An expectation value from energy bounds for a linear rotor in an axial field

(a) A linear rotor has H = L² + V with V = −cos θ + 6 cos²θ − cos³θ, in units of its rotational constant. E₀ is its lowest energy. Enclose ⟨cos θ⟩₀, the average in the eigenstate of energy E₀.
(b) As in (a), with V = −10 cos θ + 6 cos²θ − cos³θ.

Bounds are rounded outwards (lower ones down, upper ones up). Gaps and percentages come from the rounded numbers as printed.

(a) The ground state has no node, so work among functions of θ alone. Here ∇²ψ = ψ″ + ψ′ cot θ, with weight sin θ. With c = cos θ ∈ [−1, 1], V = −c³ + 6c² − c.

If H + λO ≥ e, then E₀ + λ⟨O⟩₀ ≥ e. With an upper bound on E₀, each sign of λ bounds ⟨O⟩₀ from one side. Here O = c. Take ψ = 1 + c/5 − 3c²/5, so that ψ′ = (6c/5 − 1/5) sin θ. Averaging over the normalized measure, ⟨cⁿ⁺²⟩/⟨cⁿ⟩ = (n + 1)/(n + 3) and odd moments vanish, so ⟨c²⟩ = 1/3, ⟨c⁴⟩ = 1/5 and ⟨c⁶⟩ = 1/7. Then
  norm = ⟨9c⁴/25 − 6c³/25 − 29c²/25 + 2c/5 + 1⟩ = 9/125 − 29/75 + 1 = 257/375
  kinetic = ⟨−36c⁴/25 + 12c³/25 + 7c²/5 − 12c/25 + 1/25⟩ = −36/125 + 7/15 + 1/25 = 82/375
  potential = ⟨−9c⁷/25 + 12c⁶/5 − 16c⁵/25 − 178c⁴/25 + 64c³/25 + 28c²/5 − c⟩ = 12/35 − 178/125 + 28/15 = 2062/2625
and E₀ ≤ (82/375 + 2062/2625)/(257/375) = 2636/1799 < 1.466. That decimal is used below.

For real W(θ), integrating ‖ψ′ + Wψ‖² by parts gives H = A†A + U, with A = d/dθ + W and U = V + div W − W², where div W = W′ + W cot θ. As A†A ≥ 0, H ≥ inf U, and a number lies under U if the difference can be written with no negative term.

With λ = 1, V becomes 6c² − c³. For W = (c²/8 − 3c/2 + 1/16) sin θ,
  div W = c³/2 − 9c²/2 − c/8 + 3/2 and W² = −c⁶/64 + 3c⁵/8 − 9c⁴/4 − 3c³/16 + 579c²/256 − 3c/16 + 1/256
  U = c⁶/64 − 3c⁵/8 + 9c⁴/4 − 5c³/16 − 195c²/256 + c/16 + 383/256
  U − 2883/2048 = (c − 1/2)²[(c + 1/2)²[(1 − c)(23/64 − c/64) + 191/640] + (8/5)(c + 11/32)²] + 79c²/1024 ≥ 0
so H + O ≥ 2883/2048 > 1.407. Hence ⟨O⟩₀ ≥ (2883/2048 − 1.466) > −0.059.

With λ = −1, V becomes −c³ + 6c² − 2c. For W = (1/2 − 7c/5) sin θ,
  div W = −21c²/5 + c + 7/5 and W² = −49c⁴/25 + 7c³/5 + 171c²/100 − 7c/5 + 1/4
  U = 49c⁴/25 − 12c³/5 + 9c²/100 + 2c/5 + 23/20
  U − 13/12 = 49c⁴/25 − 12c³/5 + 9c²/100 + 2c/5 + 1/15 = (49/25)(c² − 30c/49 − 1/6)² + 127c²/14700 + 11/900 ≥ 0
so H − O ≥ 13/12 > 1.083. Hence ⟨O⟩₀ ≤ (13/12 − 1.466)/(−1) = 287/750 < 0.383.

So −0.059 ≤ ⟨cos θ⟩₀ ≤ 0.383, a gap of 99% of the observable's standard deviation (0.448). Numerically (uncertified) ⟨cos θ⟩₀ ≈ 0.1614. On the same scale the lower bound misses it by 49%, and the upper by 49%.

(b) With c = cos θ ∈ [−1, 1], V = −c³ + 6c² − 10c.

Take ψ = 1 + 11c/5 + 13c²/10, so that ψ′ = (−13c/5 − 11/5) sin θ. Averaging over the normalized measure, ⟨cⁿ⁺²⟩/⟨cⁿ⟩ = (n + 1)/(n + 3) and odd moments vanish, so ⟨c²⟩ = 1/3, ⟨c⁴⟩ = 1/5 and ⟨c⁶⟩ = 1/7. Then
  norm = ⟨169c⁴/100 + 143c³/25 + 186c²/25 + 22c/5 + 1⟩ = 169/500 + 62/25 + 1 = 1909/500
  kinetic = ⟨−169c⁴/25 − 286c³/25 + 48c²/25 + 286c/25 + 121/25⟩ = −169/125 + 16/25 + 121/25 = 516/125
  potential = ⟨−169c⁷/100 + 221c⁶/50 + 499c⁵/50 − 424c⁴/25 − 49c³ − 38c² − 10c⟩ = 221/350 − 424/125 − 38/3 = −80993/5250
and E₀ ≤ (516/125 − 80993/5250)/(1909/500) < −2.9594. That decimal is used below.

With λ = 1, V becomes −c³ + 6c² − 9c. For W = (8/5 − 4c/5) sin θ,
  div W = −12c²/5 + 16c/5 + 4/5 and W² = −16c⁴/25 + 64c³/25 − 48c²/25 − 64c/25 + 64/25
  U = 16c⁴/25 − 89c³/25 + 138c²/25 − 81c/25 − 44/25
  U + 29/12 = (c − 1/2)²[(1 − c)(57/25 − 16c/25) + 11/200] + (21/200)(c − 5/6)² ≥ 0
so H + O ≥ −29/12 > −2.417. Hence ⟨O⟩₀ ≥ (−29/12 + 2.9594) = 8141/15000 > 0.542.

With λ = −1, V becomes −c³ + 6c² − 11c. For W = (2 − 7c/8) sin θ,
  div W = −21c²/8 + 4c + 7/8 and W² = −49c⁴/64 + 7c³/2 − 207c²/64 − 7c/2 + 4
  U = 49c⁴/64 − 9c³/2 + 423c²/64 − 7c/2 − 25/8
  U + 15/4 = 49c⁴/64 − 9c³/2 + 423c²/64 − 7c/2 + 5/8 = (1 − c)[(c − 1/2)²(63/32 − 49c/64) + (c − 183/512)² + 1327/262144] ≥ 0
so H − O ≥ −15/4 = −3.75. Hence ⟨O⟩₀ ≤ (−15/4 + 2.9594)/(−1) = 3953/5000 < 0.791.

So 0.542 ≤ ⟨cos θ⟩₀ ≤ 0.791, a gap of 93% of the observable's standard deviation (0.269). Numerically (uncertified) ⟨cos θ⟩₀ ≈ 0.6853. On the same scale the lower bound misses it by 53%, and the upper by 39%.